The zero-point energy of springs on two triangles that share a side

Each site has a position x and a momentum p = −i∂/∂x. Enclose the lowest eigenvalue E₀ of
  (a) 2H = Σ pᵢ² + x₁² + x₂² + x₃² + x₄² + (x₁ − x₂)² + (x₁ − x₃)² + (x₂ − x₃)² + (x₂ − x₄)² + (x₃ − x₄)²
  (b) 2H = Σ pᵢ² + 4x₁² + 4x₂² + 4x₃² + 4x₄² + (x₁ − x₂)² + (x₁ − x₃)² + (x₂ − x₃)² + (x₂ − x₄)² + (x₃ − x₄)²
  (c) 2H = Σ pᵢ² + x₁² + x₂² + x₃² + x₄² + 4(x₁ − x₂)² + 4(x₁ − x₃)² + (x₂ − x₃)² + 4(x₂ − x₄)² + 4(x₃ − x₄)²
  (d) 2H = Σ pᵢ² + 3x₁² + 3x₂² + 3x₃² + 3x₄² + 2(x₁ − x₂)² + 3(x₁ − x₃)² + 4(x₂ − x₃)² + 3(x₂ − x₄)² + 2(x₃ − x₄)²

Bounds are rounded outwards (lower ones down, upper ones up), and the rounded matrix W has its diagonal lowered where the proof needs it. Percentages come from the rounded numbers as printed.

(a) The potential is xᵀKx/2, with K = [[3, −1, −1, 0], [−1, 4, −1, −1], [−1, −1, 4, −1], [0, −1, −1, 3]]. Dropping the springs gives E₀ ≥ 2, and a product of Gaussians gives E₀ ≤ ½Σ√Kᵢᵢ = 2 + √3 ≤ 3.7321. The exact answer is ½ tr √K, so let W be a rounded, symmetric √K. With A = ∇ + Wx and R = K − W², 2H = A†·A + ΣWᵢᵢ + xᵀRx. If R is diagonally dominant then R ⪰ 0, and ½ tr W is a lower bound. The energy of the state exp(−xᵀWx/2) exceeds that by ¼ tr(RW⁻¹), which is at most (tr R)/(4w) if W ⪰ w > 0.

Keeping only the diagonal and the bonds, take W = [[1.6, −0.3, −0.3, 0], [−0.3, 1.9, −0.3, −0.3], [−0.3, −0.3, 1.9, −0.3], [0, −0.3, −0.3, 1.6]].
Then R = [[0.26, −0.04, −0.04, −0.18], [−0.04, 0.12, −0.04, −0.04], [−0.04, −0.04, 0.12, −0.04], [−0.18, −0.04, −0.04, 0.26]], whose diagonal dominates by 0, 0, 0, 0. So E₀ ≥ 3.5. Gershgorin's discs give w = 1, and E₀ ≤ 3.5 + 0.76/(4·1) = 3.69.

Take W = [[1.65, −0.3, −0.3, −0.05], [−0.3, 1.9, −0.3, −0.3], [−0.3, −0.3, 1.9, −0.3], [−0.05, −0.3, −0.3, 1.65]].
Then R = [[0.095, −0.04, −0.04, −0.015], [−0.04, 0.12, −0.04, −0.04], [−0.04, −0.04, 0.12, −0.04], [−0.015, −0.04, −0.04, 0.095]], whose diagonal dominates by 0, 0, 0, 0. So E₀ ≥ 3.55. Gershgorin's discs give w = 1, and E₀ ≤ 3.55 + 0.43/(4·1) = 3.6575.

Hence 3.55 ≤ E₀ ≤ 3.6575, a gap of 6.5% of the upper bound on what the springs add (3.6575 − 2 = 1.6575). Numerically (uncertified) E₀ ≈ 3.6021, so the upper bound has 52% of the slack.

(b) Now K = [[6, −1, −1, 0], [−1, 7, −1, −1], [−1, −1, 7, −1], [0, −1, −1, 6]]. Without springs, E₀ ≥ 4, and a product of Gaussians gives E₀ ≤ ½Σ√Kᵢᵢ = √6 + √7 ≤ 5.0953.

Take W = [[2.4, −0.2, −0.2, 0], [−0.2, 2.6, −0.2, −0.2], [−0.2, −0.2, 2.6, −0.2], [0, −0.2, −0.2, 2.4]].
Then R = [[0.16, −0.04, −0.04, −0.08], [−0.04, 0.12, −0.04, −0.04], [−0.04, −0.04, 0.12, −0.04], [−0.08, −0.04, −0.04, 0.16]], whose diagonal dominates by 0, 0, 0, 0. So E₀ ≥ 5. Gershgorin's discs give w = 2, and E₀ ≤ 5 + 0.56/(4·2) = 5.07.

Hence 5 ≤ E₀ ≤ 5.07, a gap of 6.5% of the upper bound on what the springs add (5.07 − 4 = 1.07). Numerically E₀ ≈ 5.0532, so the lower bound has 76% of the slack.

(c) Now K = [[9, −4, −4, 0], [−4, 10, −1, −4], [−4, −1, 10, −4], [0, −4, −4, 9]]. Without springs, E₀ ≥ 2, and a product of Gaussians gives E₀ ≤ ½Σ√Kᵢᵢ = 3 + √10 ≤ 6.1623.

Keeping only the diagonal and the bonds, take W = [[2.5, −0.8, −0.8, 0], [−0.8, 2.8, −0.4, −0.8], [−0.8, −0.4, 2.8, −0.8], [0, −0.8, −0.8, 2.5]].
Then R = [[1.47, −0.08, −0.08, −1.28], [−0.08, 0.72, −0.04, −0.08], [−0.08, −0.04, 0.72, −0.08], [−1.28, −0.08, −0.08, 1.47]], whose diagonal dominates by 0.03, 0.52, 0.52, 0.03. So E₀ ≥ 5.3. Gershgorin's discs give w = 0.8, and E₀ ≤ 5.3 + 4.38/(4·0.8) = 1067/160 ≤ 6.6688, which does not improve on the earlier upper bound.

Take W = [[2.7, −0.8, −0.8, −0.2], [−0.8, 2.9, −0.4, −0.8], [−0.8, −0.4, 2.9, −0.8], [−0.2, −0.8, −0.8, 2.7]].
Then R = [[0.39, 0, 0, −0.2], [0, 0.15, 0.04, 0], [0, 0.04, 0.15, 0], [−0.2, 0, 0, 0.39]], whose diagonal dominates by 0.19, 0.11, 0.11, 0.19. So E₀ ≥ 5.6. Gershgorin's discs give w = 0.9, and E₀ ≤ 5.6 + 1.08/(4·0.9) = 5.9.

Hence 5.6 ≤ E₀ ≤ 5.9, a gap of 7.7% of the upper bound on what the springs add (5.9 − 2 = 3.9). Numerically E₀ ≈ 5.7199, so the upper bound has 60% of the slack.

(d) Now K = [[8, −2, −3, 0], [−2, 12, −4, −3], [−3, −4, 12, −2], [0, −3, −2, 8]]. Without springs, E₀ ≥ 2√3 ≥ 3.4641, and a product of Gaussians gives E₀ ≤ ½Σ√Kᵢᵢ = 2√2 + 2√3 ≤ 6.2926.

Keeping only the diagonal and the bonds, take W = [[2.6, −0.4, −0.5, 0], [−0.4, 3.2, −0.7, −0.5], [−0.5, −0.7, 3.2, −0.4], [0, −0.5, −0.4, 2.6]].
Then R = [[0.83, −0.03, −0.38, −0.4], [−0.03, 0.86, 0.08, −0.38], [−0.38, 0.08, 0.86, −0.03], [−0.4, −0.38, −0.03, 0.83]], whose diagonal dominates by 0.02, 0.37, 0.37, 0.02. So E₀ ≥ 5.8. Gershgorin's discs give w = 1.6, and E₀ ≤ 5.8 + 3.38/(4·1.6) = 405/64 ≤ 6.3282, which does not improve on the earlier upper bound.

Take W = [[2.72, −0.4, −0.54, −0.08], [−0.4, 3.3, −0.66, −0.54], [−0.54, −0.66, 3.3, −0.4], [−0.08, −0.54, −0.4, 2.72]].
Then R = [[0.1436, 0.0084, −0.0452, 0.0032], [0.0084, 0.2228, −0.076, −0.0452], [−0.0452, −0.076, 0.2228, 0.0084], [0.0032, −0.0452, 0.0084, 0.1436]], whose diagonal dominates by 0.0868, 0.0932, 0.0932, 0.0868. So E₀ ≥ 6.02. Gershgorin's discs give w = 1.7, and E₀ ≤ 6.02 + 0.7328/(4·1.7) ≤ 6.1278.

Hence 6.02 ≤ E₀ ≤ 6.1278, a gap of 4.0% of the upper bound on what the springs add (6.1278 − 3.4641 = 2.6637). Numerically E₀ ≈ 6.0798, so the lower bound has 55% of the slack.